Is there a gap in a four-state chain with the moves 02 ↔ 11, 03 ↔ 30 and 13 ↔ 22?

Each site of an infinite chain has the states |0⟩, |1⟩, |2⟩, |3⟩, and H = Σhᵢ, where hᵢ acts on 2 consecutive sites as P₁ + P₂ + P₃, with orthogonal projectors on
P₁: |02⟩ − 3|11⟩
P₂: |03⟩ − |30⟩
P₃: 2|13⟩ − |22⟩
Bound Δ, the infimum of the positive spectrum over all finite defects and domain walls between zero-energy states.

All bounds are rounded outwards (lower ones down, upper ones up).

The moves conserve the count N(1) + 2N(2) + 3N(3). Up to period 3, the repeating patterns on which no term acts are 0, 3, 01, 12, 23, 001, 012, 123 and 233.

On 3 sites, h₁+h₂ splits the strings on which it acts into connected classes:
002 011 (and 7 more with this spectrum): [[1,−3], [−3,9]]/10, eigenvalues 0, 1
003 030 300 (and 1 more with this spectrum): [[1,−1,0], [−1,2,−1], [0,−1,1]]/2, eigenvalues 0, 1/2, 3/2
013 022 112: [[8,−4,0], [−4,3,−3], [0,−3,9]]/10, characteristic polynomial x(50x² − 100x + 49), eigenvalues 0, (10 − √2)/10, (10 + √2)/10
021 102 111: [[1,0,−3], [0,1,−3], [−3,−3,18]]/10, eigenvalues 0, 1/10, 19/10
023 113 122: [[1,−3,0], [−3,17,−4], [0,−4,2]]/10, characteristic polynomial x(25x² − 50x + 7), eigenvalues 0, (5 − 3√2)/5, (5 + 3√2)/5
032 302 311: [[5,−5,0], [−5,6,−3], [0,−3,9]]/10, characteristic polynomial x(20x² − 40x + 19), eigenvalues 0, (10 − √5)/10, (10 + √5)/10
103 130 220: [[5,−5,0], [−5,13,−4], [0,−4,2]]/10, characteristic polynomial x(5x² − 10x + 3), eigenvalues 0, (5 − √10)/5, (5 + √10)/5
132 213 222: [[4,0,−2], [0,4,−2], [−2,−2,2]]/5, eigenvalues 0, 4/5, 6/5

Lower bounds. Let εₘ be the least nonzero level of m consecutive terms with open ends. Terms more than 1 apart commute, so their products are ≥ 0, and ‖h‖ ≤ 1. Squaring the block and adding its translates, as Knabe did, then gives Δ ≥ (mεₘ − 1)/(m − 1), which no length below makes positive. A semidefinite program also looks for a γ for which H² − γH splits into positive m-term pieces and positive distant products, so Δ ≥ γ.
m | largest matrix | εₘ ≥ | in the class of | unknowns in the program | γ | seconds
2 | 3 | 1/10 | 021 | 3 | fails (≈ −0.80) | 0.03
3 | 6 | 0.0702 | 0202 | 32 | fails (≈ −0.10) | 0.08
4 | 10 | 0.0509 | 02023 | 249 | fails (≈ −0.00078) | 0.3
5 | 20 | 0.0424 | 020132 | – | not run | 0.5

Upper bounds. H maps a finite defect in such patterns only to other shapes and positions of it, and any positive level among these is at least Δ (z is the Bloch phase per step, tried at ±1). A search of hundreds of defects for low levels gave these examples:
- …000 2 000… and …000 11 000… form a closed class, which stays in place. On it 10H = [[1,−3], [−3,9]]. Here there is 1 zero mode, and the next level is 1.
- …000 1 333…, …000 22 333… and …000 112 333… form a closed class, which stays in place. On it 10H = [[8,−4,0], [−4,3,−3], [0,−3,9]]. Here there is 1 zero mode, and the next level is (10 − √2)/10 ≤ 0.8586.
- …000 3 000… only hops, in steps of 1. On it 2H = 2 − z − z⁻¹. Its rank is 0 at z = 1 but 1 at z = −1. So a band rises continuously from zero, as about 0.50 times the squared change in wave number.

Hence Δ = 0, and no block of any length could give a positive bound.